A quantum dot of 18 unit cubes in three layers

Layer 1:
· · · ·
A B C D
E F G ·

Layer 2:
· H I ·
J K L ·
M N O ·

Layer 3:
· P · ·
Q R · ·
· · · ·

Layers are stacked along z, with x to the right and y up the page. Bound the lowest eigenvalue λ of the continuum −∇² in the union of A to R, with ψ = 0 on its surface. How is the kinetic energy shared between the directions?

Bounds, including the ranges in percent, are rounded outwards (lower ones down, upper ones up). Gaps and those ranges come from the printed bounds.

Enlarging the dot lowers λ, so the enclosing 4×3×3 box gives λ ≥ π²(1/16 + 1/9 + 1/9) ≥ 2.810. The ball of the same volume 18, with a radius just under 1.6258, lies lower too (Faber–Krahn), so λ ≥ π²/1.6258² ≥ 3.733. Along a wall-to-wall chord of length ℓ, the kinetic energy is at least π²/ℓ² per unit probability. Summed over the axis-parallel chords through a point, 1/ℓ² is 1/9 + 1/9 + 1/9 = 1/3 in K; 1/16 + 1/9 + 1/4 = 61/144 in A and B; 1/9 + 1/9 + 1/4 = 17/36 in J, L, N and O; 1/16 + 1/4 + 1/4 = 9/16 in C; 1/9 + 1/4 + 1/4 = 11/18 in E, F, G, H, M and R; 1/9 + 1/4 + 1 = 49/36 in I and Q; and no less in D and P. So λ ≥ π²/3 ≥ 3.289.

A plane section, which costs at least its own lowest level (certified separately), can replace two of the chords. Each cube then pays for its section and for the chord normal to it.

normal | sections and their lower bounds | a cheapest cube | λ ≥
x | BFHKNPR 3.68; AEJMQ, CGILO 4.69; D 19.73 | B: 3.68 + π²/16 | 4.29
y | ABCDJKLQR 2.69; EFGMNO 3.56; HIP 9.58 | K: 2.69 + π²/9 | 3.78
z | HIJKLMNO 2.72; ABCDEFG 3.49; PQR 9.58 | J: 2.72 + π²/9 | 3.81

The inscribed 3×2×2 box ABCEFGJKLMNO gives λ ≤ 11π²/18 ≤ 6.032. A better trial state mixes the normalized ground states of four boxes, each extended by zero: u₁ on ABCEFGJKLMNO (3×2×2, level 6.032), u₂ on ABJKQR (2×1×3, level 13.44), u₃ on HIKLNO (2×3×1, level 13.44) and u₄ on HKPR (1×2×2, level 14.81). Where they overlap, (∫uᵢuⱼ, ∫∇uᵢ·∇uⱼ) is (0.394, 1.84) for u₁u₂ and u₁u₃; (0.0725, −0.278) for u₁u₄; (0.163, −0.0447) for u₂u₃; (0.291, 1.77) for u₂u₄ and u₃u₄. These are rounded to the safe side, and ψ = 20u₁ + u₂ + u₃ + 2u₄ has ∫ψ² ≥ 445.974 and ∫|∇ψ|² ≤ 2637.9506, so λ ≤ 5.916.

Hersch's method gives each shared face its own number p, and adds p∫ψ² over that face to the energy on one side and −p∫ψ² on the other, which changes nothing in total. Each cube then separates into intervals with these Robin coefficients at their ends (∞ at walls), and λ is at least the lowest cube's level. The table gives each interval's two coefficients and its ground state, with rounded constants and coordinates measured within the cube, and adds up the exact levels, each rounded down.

cube | x ends: ground state | y | z | level ≥
A | (∞, −0.7): sin(0.921x) | (0.1, ∞): sin(1.63(1−y)) | (∞, −0.3): sin(1.35z) | 0.84 + 2.66 + 1.82 = 5.32
B | (0.7, 0.6): cos(1.08x − 0.57) | (0.1, ∞): sin(1.63(1−y)) | (∞, −0.5): sin(1.17z) | 1.16 + 2.66 + 1.35 = 5.17
C | (−0.6, 3.8): sin(0.662(1−x) + 0.17) | (0.4, ∞): sin(1.79(1−y)) | (∞, −0.4): sin(1.26z) | 0.43 + 3.20 + 1.59 = 5.22
D | (−3.8, ∞): sinh(3.80(1−x)) | (∞, ∞): sin(πy) | (∞, ∞): sin(πz) | −14.42 + 9.86 + 9.86 = 5.30
E | (∞, −0.6): sin(1.05x) | (∞, −0.1): sin(1.50y) | (∞, −0.3): sin(1.35z) | 1.10 + 2.26 + 1.82 = 5.18
F | (0.6, 0.5): cos(1.00x − 0.54) | (∞, −0.1): sin(1.50y) | (∞, −0.2): sin(1.43z) | 1.00 + 2.26 + 2.05 = 5.31
G | (−0.5, ∞): sin(1.17(1−x)) | (∞, −0.4): sin(1.26y) | (∞, 0): sin(πz/2) | 1.35 + 1.59 + 2.46 = 5.40
H | (∞, 1.4): sin(2.15x) | (−2.1, ∞): sinh(2.03(1−y)) | (∞, 1.7): sin(2.22z) | 4.61 − 4.12 + 4.94 = 5.43
I | (−1.4, ∞): sinh(1.14(1−x)) | (−1.9, ∞): sinh(1.80(1−y)) | (∞, ∞): sin(πz) | −1.31 − 3.24 + 9.86 = 5.31
J | (∞, −1): x | (0.7, ∞): sin(1.92(1−y)) | (0.3, 1.9): sin(1.23(1−z) + 0.58) | 3.68 + 1.52 = 5.20
K | (1, 0.8): cos(1.25x − 0.68) | (0.5, 2.1): sin(1.35(1−y) + 0.57) | (0.5, 2.1): sin(1.35(1−z) + 0.57) | 1.55 + 1.82 + 1.82 = 5.19
L | (−0.8, ∞): sin(0.759(1−x)) | (0.3, 1.9): sin(1.23(1−y) + 0.58) | (0.4, ∞): sin(1.79(1−z)) | 0.57 + 1.52 + 3.20 = 5.29
M | (∞, −0.5): sin(1.17x) | (∞, −0.7): sin(0.921y) | (0.3, ∞): sin(1.74(1−z)) | 1.35 + 0.84 + 3.03 = 5.22
N | (0.5, 0.6): cos(1.00x − 0.46) | (∞, −0.5): sin(1.17y) | (0.2, ∞): sin(1.69(1−z)) | 1.00 + 1.35 + 2.85 = 5.20
O | (−0.6, ∞): sin(1.05(1−x)) | (∞, −0.3): sin(1.35y) | (0, ∞): cos(πz/2) | 1.10 + 1.82 + 2.46 = 5.38
P | (∞, ∞): sin(πx) | (−1.6, ∞): sinh(1.43(1−y)) | (−1.7, ∞): sinh(1.55(1−z)) | 9.86 − 2.04 − 2.42 = 5.40
Q | (∞, −1.4): sinh(1.14x) | (∞, ∞): sin(πy) | (−1.9, ∞): sinh(1.80(1−z)) | −1.31 + 9.86 − 3.24 = 5.31
R | (1.4, ∞): sin(2.15(1−x)) | (∞, 1.6): sin(2.20y) | (−2.1, ∞): sinh(2.03(1−z)) | 4.61 + 4.83 − 4.12 = 5.32

Hence λ ≥ 5.17, set by B, which beats the planes' 4.29. Subdividing tightens this. Each row below uses the optimal p on its grid for the lower bound, and Rayleigh–Ritz with piecewise triquadratic functions for the upper one. Graded parts grow as 1:3:5 from both ends.

parts per side | numbers p | functions | lower | upper | gap/upper | time
1 | 29 | 63 | 5.26 | 5.71 | 7.9% | 9 ms
2 equal | 332 | 791 | 5.41 | 5.65 | 4.2% | 50 ms
4 equal | 3056 | 7695 | 5.51 | 5.63 | 2.1% | 0.7 s
4 graded | 3056 | 7695 | 5.542 | 5.615 | 1.3% | 0.8 s
6 graded | 10764 | 27623 | 5.574 | 5.611 | 0.66% | 10 s

Let T be the ground state's kinetic energy along one axis. Multiplying that term by t is the same as dividing lengths along the axis by √t, and the new level is at most 5.611 + (t − 1)T.

axis | t | lower | upper | hence
x | 0.64 | 5.102 | 5.181 | T ≤ 1.42
x | 1.44 | 6.048 | 6.118 | T ≥ 0.993
y | 0.64 | 4.734 | 4.793 | T ≤ 2.44
y | 1.44 | 6.475 | 6.568 | T ≥ 1.96
z | 0.64 | 4.733 | 4.792 | T ≤ 2.44
z | 1.44 | 6.476 | 6.569 | T ≥ 1.96

With 5.574 ≤ λ ≤ 5.611, T is 17% to 26% of λ along x (the best trial state has 20.8%), 34% to 44% of λ along y (the best trial state has 39.6%) and 34% to 44% of λ along z (the best trial state has 39.6%).